Ground-state bootstrap of three coupled Kerr oscillators with two- and three-photon driving

Bosonic modes a, b and c have, with no cut-off on the number of quanta,
  H = a†²a² − 2a†a + b†²b² + 2b†b − 0.5(b†³ + b³) + 2c†²c² + c†c − 0.25(c†² + c²) − (a†b + b†a) − 0.5b†c†bc + a†c†ac.
Bound its lowest eigenvalue E₀ on both sides.

Bounds, including derived ones, are rounded outwards (lower ones down, upper ones up). Widths and growth factors come from the printed numbers.

H conserves 2a†a + 2b†b + 3c†c modulo 6. Means are taken in a ground state, averaged over all phase rotations that fix H and complex conjugation, so they are real. The equations of motion are
  [a, H] = 2a†a² + c†ac − 2a − b
  [b, H] = 2b†b² − 0.5c†bc − 1.5b†² − a + 2b
  [c, H] = a†ac − 0.5b†bc + 4c†c² − 0.5c† + c
Stationarity, ⟨[O, H]⟩ = 0, gives
  O = a†b: −2⟨a†b†a²⟩ + 2⟨b†²ab⟩ − 1.5⟨b†c†ac⟩ − 1.5⟨ab²⟩ − ⟨a†a⟩ + 4⟨b†a⟩ + ⟨b†b⟩ = 0
  O = c²: 2⟨a†ac²⟩ − ⟨b†bc²⟩ + 8⟨c†c³⟩ + 6⟨c²⟩ − ⟨c†c⟩ − 0.5 = 0
  O = b³: 6⟨b†b⁴⟩ − 1.5⟨c†b³c⟩ − 4.5⟨b†²b²⟩ − 3⟨ab²⟩ + 12⟨b³⟩ − 9⟨b†b⟩ − 3 = 0
No operator lowers the ground energy, so ⟨O†[H, O]⟩ ≥ 0:
  O = a: −2⟨a†²a²⟩ − ⟨a†c†ac⟩ + 2⟨a†a⟩ + ⟨b†a⟩ ≥ 0
  O = a†: 2⟨a†²a²⟩ + ⟨a†c†ac⟩ + 2⟨a†a⟩ − ⟨b†a⟩ + ⟨c†c⟩ − 2 ≥ 0
  O = b: −2⟨b†²b²⟩ + 0.5⟨b†c†bc⟩ + 1.5⟨b³⟩ + ⟨b†a⟩ − 2⟨b†b⟩ ≥ 0
  O = b†: 2⟨b†²b²⟩ − 0.5⟨b†c†bc⟩ − 1.5⟨b³⟩ − ⟨b†a⟩ + 6⟨b†b⟩ − 0.5⟨c†c⟩ + 2 ≥ 0
  O = a†a: ⟨b†a⟩ ≥ 0
  O = a†b: 2⟨a†²b†a²b⟩ − 2⟨a†b†²ab²⟩ + 1.5⟨a†b†c†abc⟩ + 1.5⟨a†ab³⟩ + ⟨a†b†a²⟩ − ⟨b†²ab⟩ − 2⟨b†²b²⟩ + 1.5⟨b†c†bc⟩ + 1.5⟨b³⟩ + ⟨b†a⟩ − 4⟨b†b⟩ ≥ 0

For a short certificate, H equals −3.32 + Σ v†Gv, where the positive pivots of G's Gaussian elimination show that it is a sum of squares:
  v = (c†c, b†b, b†a, a†b, a†a, 1), G = [2, −0.25, 0.188, −0.188, 0.5, −0.94955; −0.25, 0.0711, −0.0772, 0.0772, −0.2375, 0.39445; 0.188, −0.0772, 0.137, 0, 0.31, −0.612; −0.188, 0.0772, 0, 0.338, −0.31, 0.2462; 0.5, −0.2375, 0.31, −0.31, 1, −1.6265; −0.94955, 0.39445, −0.612, 0.2462, −1.6265, 2.9709], pivots ≈ 2.0, 0.040, 0.047, 0.075, 0.0074, 0.032
    v†Gv = a†²a² + a†c†ac + 0.0711b†²b² − 0.5b†c†bc + 2c†²c² − 2.116a†a − 0.753(a†b + b†a) + 1.198b†b + 0.1009c†c + 2.9709
  v = (b², b†), G = [0.9289, −0.5; −0.5, 0.271], pivots ≈ 0.93, 0.0019
    v†Gv = 0.9289b†²b² − 0.5(b†³ + b³) + 0.271b†b + 0.271
  v = (c, c†), G = [0.821, −0.25; −0.25, 0.0781], pivots ≈ 0.82, 0.0020
    v†Gv = −0.25(c†² + c²) + 0.8991c†c + 0.0781
  v = (b, a), G = [0.531, −0.247; −0.247, 0.116], pivots ≈ 0.53, 0.0011
    v†Gv = 0.116a†a − 0.247(a†b + b†a) + 0.531b†b
So E₀ ≥ −3.32.

By themselves, squares O†O with O above degree 2 add nothing, since their leading terms can't cancel. They count in the rows that impose both ⟨O†O⟩ ≥ 0 and ⟨O†[H, O]⟩ ≥ 0. The table has the least and greatest ⟨H⟩ that the constraints allow, for all O up to a degree, from exactly checked semidefinite duals. The width between them is relative to 1.38, the best upper bound's gain over the best coherent state, whose energy is about −1.646.

constraints | free moments | lower | upper | width | seconds
squares only | 25 | −3.14 | none | — | 0.07
both, degree 2 | 46 | −3.102 | −0.68 | 1.8 | 0.2
both, degree 3 | 156 | −3.0270 | −2.72 | 0.22 | 2
both, degree 4 | 414 | −3.02203634 | −3.007 | 0.011 | 110

A trial state with 18 oscillator states a mode gives E₀ ≤ −3.02203576. With constraints left out at degree 3, each bound's distance from the opposite end of the best interval, [−3.02203634, −3.02203576], grows by the factor in brackets:

restriction | lower | upper
O above degree 2 only annihilates | −3.057 (×7.0) | −0.86 (×7.2)
O above degree 2 has at most one creation operator | −3.039 (×3.4) | −0.88 (×7.1)
no O above degree 2 mixes modes | −3.082 (×12) | −1.77 (×4.1)
⟨O†[H, O]⟩ ≥ 0 only to degree 2, stationarity kept | −3.034 (×2.4) | −0.89 (×7.1)
⟨O†O⟩ only to degree 2 | −3.089 (×13) | −2.44 (×1.9)

With ⟨H⟩ at most the trial state's energy, the constraints bound other means, beside uncertified values.

mean of | certified at degree 3 | an optimum with squares only
a†a | [1.693, 1.768] | 1.74
b†b | [0.329, 0.372] | 0.47
c†c | [0.003177, 0.003269] | 0.0042
a†²a² | [1.38, 1.59] | 1.50
a†b + b†a | [1.37, 1.51] | 1.71
a†b†ab | [0.357, 0.431] | 0.62

The best coherent state, rounded to a = 1.1, b = 0.6 and c = 0, gives E₀ ≤ −1.642. On the Fock states |0, 2, 0⟩, |1, 1, 0⟩, |1, 4, 0⟩, |2, 0, 0⟩, |2, 3, 0⟩,
  H = [6, −√2, 0, 0, 0; −√2, 0, −√6, −√2, 0; 0, −√6, 18, 0, −2√2; 0, −√2, 0, −2, −0.5√6; 0, 0, −2√2, −0.5√6, 10],
and the vector (0.09, 0.59, 0.08, 1, 0.11) gives E₀ ≤ −2.971. The ratio ⟨a†²a²⟩/⟨a†a⟩² is in [0.44, 0.56], so the number distribution is narrower than Poisson's. The covariance of a†a and b†b is negative, in [−0.31, −0.12].